Density-matrix bounds for silyldiazene (H₃SiNNH) as the Si–N2 bond stretches, (8e, 8o)

The model geometry is Cs, with these bond lengths in Å: N1–N2 1.24; Si–N2 1.81; N1–H1 1.04; Si–H2, Si–H4 1.49; Si–H3 1.49. Angles: N1–N2–Si 117°, H3–Si–N2 114°, H2–Si–N2 106°, H1–N1–N2 108°. Dihedrals: H2–Si–N2–N1 −122°, N1–N2–Si–H3 0°, H1–N1–N2–Si 180°. From there Si–N2 is set to r = 1.5, 1.81, 2.2, 2.6, 3.1, 3.6 and 4.5 Å, the pieces moving rigidly. At each point H is the Coulomb Hamiltonian of 8 electrons in the 8 natural orbitals of a ¹A′ CASSCF/def2-SVP solution, with 12 inner orbitals (10 a′, 2 a″) kept full. This finite model is defined by its integrals in double precision, and its lower bounds say nothing about the continuum.

Orbitals at 1.81 Å (Cs labels; main atomic weights):
1 (a′): σ(Si–H3); H3 1s 41%, Si 3p 27%, Si 3s 15%
2 (a′): σ(N1–N2); N1 2p 44%, N2 2p 43%
3 (a′): σ(Si–N2); N2 2p 54%, Si 3p 24%
4 (a″): π(N1–N2); N1 2p 49%, N2 2p 49%
5 (a″): π*(N1–N2); N1 2p 50%, N2 2p 49%
6 (a′): σ*(Si–N2, Si–H3); Si 3s 25%, Si 3p 21%, H3 1s 16%
7 (a′): σ*(N1–N2); N2 2p 34%, N1 2p 30%, N1 2s 14%
8 (a′): σ*(Si–N2, Si–H3); Si 3p 47%, H3 1s 22%, non-valence 20%

E(r) is H's lowest singlet eigenvalue, in millihartree (mEh) from −399.915 hartree. The correlation energy will mean its depth below the restricted Hartree–Fock solution of H that is reached from Φ, the closed-shell determinant of these orbitals with most weight in that state. How do the lower bounds hold up along this path, and do MP2 or coupled cluster fall below them?

Energy bounds are rounded outwards (lower ones down, upper ones up), and MP2, CCSD and CCSD(T) energies towards E. The bounds' gaps, and the percentages that follow, come from the printed numbers.

⟨H⟩ is linear in the one- and two-electron density matrices (the moments), so its minimum under conditions that every state obeys is a lower bound, here certified in interval arithmetic. The minimizing moments are called the optimum. With annihilators a, occupations n = a†a and their total N, ⟨B†B⟩ ≥ 0 for any linear combination B of monomials aa (D), a†a† (Q) or a†a (G). For aaa (T1) or a†aa (T2), the three-electron terms cancel in ⟨B†B + BB†⟩ ≥ 0. The moments are spin-invariant, and obey the sum rules ⟨X(N − 8)⟩ = ⟨XS_z⟩ = 0 for X = 1 or a†a.

Full CI gives the trial state Ψ (¹A′), which is numerically exact, so the gaps below are the lower bounds' own slack.
r | natural occupations | weight of Φ | correlation energy | E ≤
1.5 Å | 1.99 1.98 1.98 1.92 0.08 0.02 0.02 0.01 | 0.94 | 112 | −51.697
1.81 Å | 1.98 1.98 1.98 1.92 0.08 0.03 0.02 0.02 | 0.93 | 119 | −119.406
2.2 Å | 1.98 1.98 1.94 1.92 0.08 0.06 0.02 0.02 | 0.91 | 132 | −93.602
2.6 Å | 1.98 1.98 1.91 1.82 0.18 0.09 0.02 0.02 | 0.85 | 153 | −59.182
3.1 Å | 1.98 1.98 1.91 1.52 0.48 0.09 0.02 0.02 | 0.71 | 191 | −40.760
3.6 Å | 1.98 1.98 1.91 1.29 0.71 0.09 0.02 0.02 | 0.60 | 228 | −35.569
4.5 Å | 1.98 1.98 1.91 1.09 0.92 0.09 0.02 0.02 | 0.50 | 275 | −33.653

Lower bounds, with each gap as a share of the correlation energy:
r | DQ | DQG | DQG+T1 | DQG+T1+T2
1.5 Å | −462 (366%) | −57.06 (4.8%) | −53.89 (2.0%) | −51.965 (0.24%)
1.81 Å | −632 (431%) | −125.75 (5.3%) | −121.75 (2.0%) | −119.737 (0.28%)
2.2 Å | −954 (652%) | −101.21 (5.8%) | −96.32 (2.1%) | −94.076 (0.36%)
2.6 Å | −1135 (703%) | −67.81 (5.6%) | −61.97 (1.8%) | −59.710 (0.35%)
3.1 Å | −1220 (617%) | −49.33 (4.5%) | −43.20 (1.3%) | −41.199 (0.23%)
3.6 Å | −1292 (551%) | −43.83 (3.6%) | −37.70 (0.93%) | −35.927 (0.16%)
4.5 Å | −1406 (499%) | −41.65 (2.9%) | −35.464 (0.66%) | −33.975 (0.12%)
mean seconds | 0.5 | 0.8 | 1.7 | 11

Next is the DQG optimum, uncertified. An eigenvalue is the least value of a condition's mean square over B with coefficients of norm 1 (– if above −10⁻⁵).
r | DQG gap | largest difference from Ψ's occupations | T1 eigenvalue | T2 eigenvalue | gap closed by T1
1.5 Å | 5.363 | 0.0087 | −0.0043 | −0.0061 | 59%
1.81 Å | 6.344 | 0.0093 | −0.0048 | −0.0072 | 63%
2.2 Å | 7.608 | 0.011 | −0.0069 | −0.011 | 64%
2.6 Å | 8.628 | 0.013 | −0.011 | −0.018 | 68%
3.1 Å | 8.57 | 0.017 | −0.017 | −0.026 | 72%
3.6 Å | 8.261 | 0.018 | −0.019 | −0.031 | 74%
4.5 Å | 7.997 | 0.017 | −0.019 | −0.032 | 77%

At 1.81 Å, Ψ has the leading weights |22220000⟩ 0.930, |22202000⟩ 0.031, |21211010⟩ 0.0083 (digits are occupations of that point's natural orbitals, in order). The DQG optimum violates T1, for example on orbitals 4 [π(N1–N2)], 5 [π*(N1–N2)] and 7 [σ*(N1–N2)]. Take B₁ = a₇↑a₅↑a₄↓ and B₂ = a₇↓a₅↑a₄↑ (braces are anticommutators).
rounded mean of | Ψ | DQG
{B₁†, B₁} = n₄↓n₅↑n₇↑ + (1−n₄↓)(1−n₅↑)(1−n₇↑) = 1 − n₄↓ − n₅↑ − n₇↑ + n₄↓n₅↑ + n₄↓n₇↑ + n₅↑n₇↑ | 0.0047 | 0.0027
{B₂†, B₂} = n₄↑n₅↑n₇↓ + (1−n₄↑)(1−n₅↑)(1−n₇↓) | 0.0011 | 0.0004
{B₁†, B₂} = [n₅↑ + (1−n₅↑)]a†₄↓a†₇↑a₇↓a₄↑ = a†₄↓a†₇↑a₇↓a₄↑ | 0.0014 | 0.0019
In the last column the cross term's size exceeds the Cauchy–Schwarz limit √(0.0027×0.0004) = 0.0010. For B = B₁ − 2B₂, ⟨B†B + BB†⟩ = 0.0027 + 4×0.0004 − 4×0.0019 = −0.0033, against 0.0035 in Ψ. Alone, this 2×2 block gives E ≥ −125.73, closing 0.3% of the gap.

That optimum also violates T2, for example on orbitals 3 [σ(Si–N2)], 4 [π(N1–N2)], 5 [π*(N1–N2)] and 6 [σ*(Si–N2, Si–H3)]. Take B₁ = a†₃↓a₄↓a₄↑ and B₂ = a†₆↑a₅↑a₄↑.
rounded mean of | Ψ | DQG
{B₁†, B₁} = (1−n₃↓)n₄↑n₄↓ + n₃↓(1−n₄↑)(1−n₄↓) = n₃↓ − n₃↓n₄↑ − n₃↓n₄↓ + n₄↑n₄↓ | 0.0416 | 0.0435
{B₂†, B₂} = n₄↑n₅↑(1−n₆↑) + (1−n₄↑)(1−n₅↑)n₆↑ | 0.0013 | 0.0001
{B₁†, B₂} = [n₄↑ + (1−n₄↑)]a†₄↓a†₆↑a₅↑a₃↓ = a†₄↓a†₆↑a₅↑a₃↓ | −0.0030 | −0.0057
In the last column the cross term's size exceeds the Cauchy–Schwarz limit √(0.0435×0.0001) = 0.0021. For B = B₁ + 5B₂, ⟨B†B + BB†⟩ = 0.0435 + 25×0.0001 − 10×0.0057 = −0.0110, against 0.0441 in Ψ. Alone, this 2×2 block gains next to nothing.

At 2.6 Å, where the DQG gap is largest in mEh, Ψ has the leading weights |22220000⟩ 0.850, |22202000⟩ 0.081, |22020200⟩ 0.031. The DQG optimum violates T2, for example on orbitals 3 [π(N1–N2)], 4 [σ(Si–N2)], 5 [σ*(Si–N2)] and 6 [π*(N1–N2)]. Take B₁ = a†₄↓a₃↓a₃↑ and B₂ = a†₅↑a₆↑a₃↑.
rounded mean of | Ψ | DQG
{B₁†, B₁} = n₃↑n₃↓(1−n₄↓) + (1−n₃↑)(1−n₃↓)n₄↓ = n₄↓ + n₃↑n₃↓ − n₃↑n₄↓ − n₃↓n₄↓ | 0.116 | 0.117
{B₂†, B₂} = n₃↑(1−n₅↑)n₆↑ + (1−n₃↑)n₅↑(1−n₆↑) | 0.003 | 0.000
{B₁†, B₂} = [n₃↑ + (1−n₃↑)]a†₃↓a†₅↑a₆↑a₄↓ = a†₃↓a†₅↑a₆↑a₄↓ | −0.016 | −0.030
In the last column B₂ has a mean square of about zero, which by Cauchy–Schwarz leaves no room for such a cross term. For B = B₁ + 3B₂, ⟨B†B + BB†⟩ = 0.117 + 9×0.000 − 6×0.030 = −0.063, against 0.047 in Ψ. Alone, this 2×2 block gives E ≥ −67.25, closing 6.5% of the gap.

That optimum also violates T1, for example on orbitals 3 [π(N1–N2)], 4 [σ(Si–N2)], 5 [σ*(Si–N2)] and 6 [π*(N1–N2)]. Take B₁ = a₅↑a₃↓a₃↑ and B₂ = a₆↑a₄↓a₃↑.
rounded mean of | Ψ | DQG
{B₁†, B₁} = n₃↑n₃↓n₅↑ + (1−n₃↑)(1−n₃↓)(1−n₅↑) = 1 − n₃↑ − n₃↓ − n₅↑ + n₃↑n₃↓ + n₃↑n₅↑ + n₃↓n₅↑ | 0.116 | 0.119
{B₂†, B₂} = n₃↑n₄↓n₆↑ + (1−n₃↑)(1−n₄↓)(1−n₆↑) | 0.003 | 0.000
{B₁†, B₂} = [n₃↑ + (1−n₃↑)]a†₃↓a†₅↑a₆↑a₄↓ = a†₃↓a†₅↑a₆↑a₄↓ | −0.016 | −0.030
In the last column B₂ has a mean square of about zero, which by Cauchy–Schwarz leaves no room for such a cross term. For B = B₁ + 3B₂, ⟨B†B + BB†⟩ = 0.119 + 9×0.000 − 6×0.030 = −0.061, against 0.047 in Ψ. Alone, this 2×2 block gives E ≥ −67.37, closing 5.1% of the gap.

At 4.5 Å, Ψ has the leading weights |22220000⟩ 0.505, |22202000⟩ 0.425, |22020200⟩ 0.020. The DQG optimum violates T1, for example on orbitals 3 [π(N1–N2)], 4 [σ(Si–N2)], 5 [σ*(Si–N2)] and 6 [π*(N1–N2)]. Take B₁ = a₆↑a₄↓a₄↑ and B₂ = a₅↑a₄↑a₃↓.
rounded mean of | Ψ | DQG
{B₁†, B₁} = n₄↑n₄↓n₆↑ + (1−n₄↑)(1−n₄↓)(1−n₆↑) = 1 − n₄↑ − n₄↓ − n₆↑ + n₄↑n₄↓ + n₄↑n₆↑ + n₄↓n₆↑ | 0.457 | 0.455
{B₂†, B₂} = n₃↓n₄↑n₅↑ + (1−n₃↓)(1−n₄↑)(1−n₅↑) | 0.004 | 0.002
{B₁†, B₂} = −[n₄↑ + (1−n₄↑)]a†₄↓a†₆↑a₅↑a₃↓ = −a†₄↓a†₆↑a₅↑a₃↓ | −0.035 | −0.070
In the last column the cross term's size exceeds the Cauchy–Schwarz limit √(0.455×0.002) = 0.030. For B = B₁ + 5B₂, ⟨B†B + BB†⟩ = 0.455 + 25×0.002 − 10×0.070 = −0.195, against 0.207 in Ψ. Alone, this 2×2 block, the better of two tried, gives E ≥ −41.43, closing 2.8% of the gap.

MP2, CCSD (iterated from the CISD amplitudes) and CCSD(T) are floating-point values for the same H, on the restricted Hartree–Fock solution that Φ relaxes to. A value below a lower bound is marked with the first rung that shows it. A ? means that the printed bounds do not decide. Unmarked values lie above E.
r | HOMO–LUMO gap (hartree) | MP2 | CCSD | CCSD(T)
1.5 Å | 0.71 | −35.0 | −50.96 | −51.08
1.81 Å | 0.75 | −99.9 | −118.57 | −118.77
2.2 Å | 0.72 | −69.3 | −92.57 | −92.85
2.6 Å | 0.48 | −22.2 | −58.04 | −58.40
3.1 Å | 0.30 | 18.5 | −39.69 | −40.30
3.6 Å | 0.22 | 36.6 | −34.63 | −35.643 ?
4.5 Å | 0.15 | 27.5 | −32.94 | −34.60 < DQG+T1+T2
CCSD(T) is below this H's exact energy at 4.5 Å, by at least −33.975 − (−34.60) = 0.625 mEh (0.23% of the correlation energy).

One point's lower bound and another's upper bound enclose E(4.5 Å) − E(1.81 Å), which the trial energies put at 85.753.
conditions | at least | at most | width over that
DQG | −41.65 − (−119.406) = 77.756 | −33.653 − (−125.75) = 92.097 | 17%
DQG+T1 | −35.464 − (−119.406) = 83.942 | −33.653 − (−121.75) = 88.097 | 4.8%
DQG+T1+T2 | −33.975 − (−119.406) = 85.431 | −33.653 − (−119.737) = 86.084 | 0.76%
DQG proves that 1.81 Å is the lowest of these points in this orbital space, whereas DQ cannot rule out 1.5 Å, 2.2 Å, 2.6 Å, 3.1 Å, 3.6 Å or 4.5 Å.